Sums of squares for a spin-½ chain with XIZ, ZIX, YXY and X terms

Each site n ∈ ℤ has a spin ½, with Pauli matrices Xₙ, Yₙ, Zₙ, and

H = Σₙ [XₙZₙ₊₂ + ZₙXₙ₊₂ + 0.5 YₙXₙ₊₁Yₙ₊₂ + 1.5 Xₙ].

Bound the ground-state energy per site, e, by writing H as a constant plus squares.

Bounds are rounded outwards (lower ones down, upper ones up). Gaps come from the printed numbers.

Term by term, e ≥ −4. Anticommuting terms do better, with a term shared among its translates where that helps: (X₁Z₃ + 0.5Y₃X₄Y₅ + 1.5X₃)² = 3.5 and (0.5Z₁X₃ + 0.5Z₃X₅)² = 0.5, so e ≥ −√3.5 − √0.5 ≥ −2.578.

A square A†A has a nonnegative mean, and a Pauli string's lies in [−1, 1]. Write ≃ for equality once summed over translates.
A = 10 + 7X₃ + iY₃ + 6X₁Z₃ + 3Y₃X₄Y₅ has A†A = 195 + 140X₃ − 14Z₃ + 12X₁X₃ + 120X₁Z₃ + 60Y₃X₄Y₅ ≃ 195 + 140X₁ − 14Z₁ + 12X₁X₃ + 120X₁Z₃ + 60Y₁X₂Y₃.
B = 9 − 2iY₁ + 4X₃ − Z₃ + 5Z₁X₃ + 5Z₃X₅ has B†B = 152 + 40Z₁ + 72X₃ − 18Z₃ − 10X₅ − 20X₁X₃ + 90Z₁X₃ + 90Z₃X₅ ≃ 152 + 62X₁ + 22Z₁ − 20X₁X₃ + 180Z₁X₃.
The summand of H is then ≃ 0.00833 A†A + 0.00538 B†B − 2.44211 + 0.00024 X₁ − 0.00174 Z₁ + 0.00764 X₁X₃ + 0.0004 X₁Z₃ + 0.0316 Z₁X₃ + 0.0002 Y₁X₂Y₃, so e ≥ −2.48393, after subtracting the sizes of the leftover strings.

Matrix-product states of bond dimension χ give e ≤ −2.275 (χ = 2), −2.3713 (χ = 4) and −2.3720 (χ = 8 to 32). From its unrounded means, the best has ⟨A†A⟩ = 6.92 and ⟨B†B⟩ = 5.1. With their weights these contribute 0.058 + 0.027 = 0.085 to its excess of about 0.112 over −2.48393, and the leftover strings the rest. The best product state found has −2.1716, which puts the correlation energy at about 0.2004. Gaps to −2.3720 below are fractions of that.

A semidefinite program finds the best squares built from all strings, of limited length, in a window of sites, with leftover terms of H bounded by their size:

most factors | most sites spanned | window | strings | e ≥ | gap | time
1 | 1 | 4 | 13 | −3.00001 | 313% | 0.02 s
1 | 1 | 12 | 37 | −2.917 | 272% | 0.03 s
2 | 2 | 4 | 40 | −2.710 | 169% | 0.03 s
2 | 2 | 10 | 112 | −2.545 | 86% | 0.4 s
2 | 3 | 6 | 100 | −2.391 | 9.5% | 0.2 s
3 | 3 | 4 | 112 | −2.710 | 169% | 0.1 s
3 | 3 | 6 | 208 | −2.389 | 8.5% | 2 s
2 | 3 | 10 | 184 | −2.3759 | 1.9% | 2 s

So −2.3759 ≤ e ≤ −2.3720. The lower bound comes from the row (2, 3, 10), by a separate certificate that is not printed. The row (2, 3, 6) falls from −2.391 to −2.398 when the squares may not use Zₙ anywhere, −2.397 without Yₙ, −2.395 without ZₙZₙ₊₂, −2.394 without Xₙ, −2.393 without XₙXₙ₊₂, −2.392 without YₙXₙ₊₂, −2.392 without XₙYₙ₊₂ and −2.392 without XₙZₙ₊₂. Other strings, which it uses no more than these, were not tested.

uncertified mean | best row's optimum | trial state
XₙZₙ₊₂ | −0.564 | −0.560
ZₙXₙ₊₂ | −0.564 | −0.560
YₙXₙ₊₁Yₙ₊₂ | −0.247 | −0.235
Xₙ | −0.750 | −0.756
Zₙ | 0.512 | 0.516
XₙXₙ₊₂ | 0.520 | 0.528